Two strictly correlated electrons in a row of two model atoms

On a continuous line, the density ρ is a sum of normalized peaks, with weights 0.5 for exp(−|x|) and 1.5 for exp(−2|x − 6|). Pairs at distance d repel with w = 1/(d + 1). V is the least mean repulsion of any plan, a joint distribution of the two positions with density ρ.

Bounds on the repulsion are rounded outwards (lower ones down, upper ones up). Gaps come from the printed numbers.

Let N(x) be the mean number to the left of x. For falling, convex w, Seidl's plan is optimal (Colombo, De Pascale and Di Marino): draw t uniformly from (0, 1), and put the electrons where N(x) = t and t + 1. It keeps the count in every interval as steady as whole numbers allow. Here the electrons' territories meet at x = 5.80.

To bound its energy, cut t into K equal slices. Since w is convex, a pair's mean repulsion in a slice is at least w at its mean distance (Jensen), and at most the chord of w there, drawn across all distances that the positions' ranges allow (w at the least, if they are unbounded). For K = 5, with the chords from unrounded positions:
t | ranges of the positions | mean positions | repulsion ≥ | ≤
0 to 0.2 | −∞ to −0.22, 5.80 to 5.97 | −1.22, 5.89 | 0.123 | 0.143
0.2 to 0.4 | −0.22 to 0.92, 5.97 to 6.11 | 0.26, 6.04 | 0.147 | 0.150
0.4 to 0.6 | 0.92 to 5.00, 6.11 to 6.31 | 3.20, 6.21 | 0.249 | 0.334
0.6 to 0.8 | 5.00 to 5.54, 6.31 to 6.66 | 5.32, 6.47 | 0.465 | 0.485
0.8 to 1 | 5.54 to 5.80, 6.66 to ∞ | 5.68, 7.16 | 0.403 | 0.537

Averaging over the slices, with the last upper bound standing for V in gap/V:
K | V ≥ | V ≤ | gap/V | time
1 | 0.212 | 1.000 | 274% | <0.01 s
2 | 0.280 | 0.514 | 81% | 0.01 s
5 | 0.2774 | 0.3298 | 18% | 0.02 s
20 | 0.2863 | 0.2922 | 2.1% | 0.07 s
100 | 0.28708 | 0.28767 | 0.21% | 0.2 s
500 | 0.287143 | 0.287216 | 0.025% | 0.8 s

The dual certificate is the Kantorovich potential u, whose slope at x is the leftward force from the other electron when one is at x. With u(−∞) = 0, uncertified and from unrounded positions:
x | ρ | N(x) | the other | u′ | u
−3 | 0.012 | 0.012 | 5.8 | 0.010 | 0.102
−2 | 0.034 | 0.034 | 5.8 | 0.013 | 0.114
−1 | 0.092 | 0.092 | 5.9 | 0.016 | 0.128
0 | 0.25 | 0.250 | 6.0 | 0.020 | 0.146
1 | 0.092 | 0.408 | 6.1 | 0.027 | 0.169
2 | 0.034 | 0.466 | 6.2 | 0.037 | 0.201
3 | 0.016 | 0.489 | 6.2 | 0.057 | 0.247
4 | 0.032 | 0.509 | 6.2 | 0.097 | 0.321
5 | 0.20 | 0.600 | 6.3 | 0.187 | 0.458
6 | 1.5 | 1.249 | 0.0 | −0.020 | 0.616
7 | 0.20 | 1.898 | 5.7 | −0.187 | 0.448
8 | 0.028 | 1.986 | 5.8 | −0.097 | 0.312

Moving the peaks, with their shapes fixed (K = 200):
centres | V ≥ | V ≤
0, 3 | 0.34726 | 0.34755
0, 4.5 | 0.30937 | 0.30962
0, 9 | 0.26358 | 0.26384
0, 12 | 0.25147 | 0.25175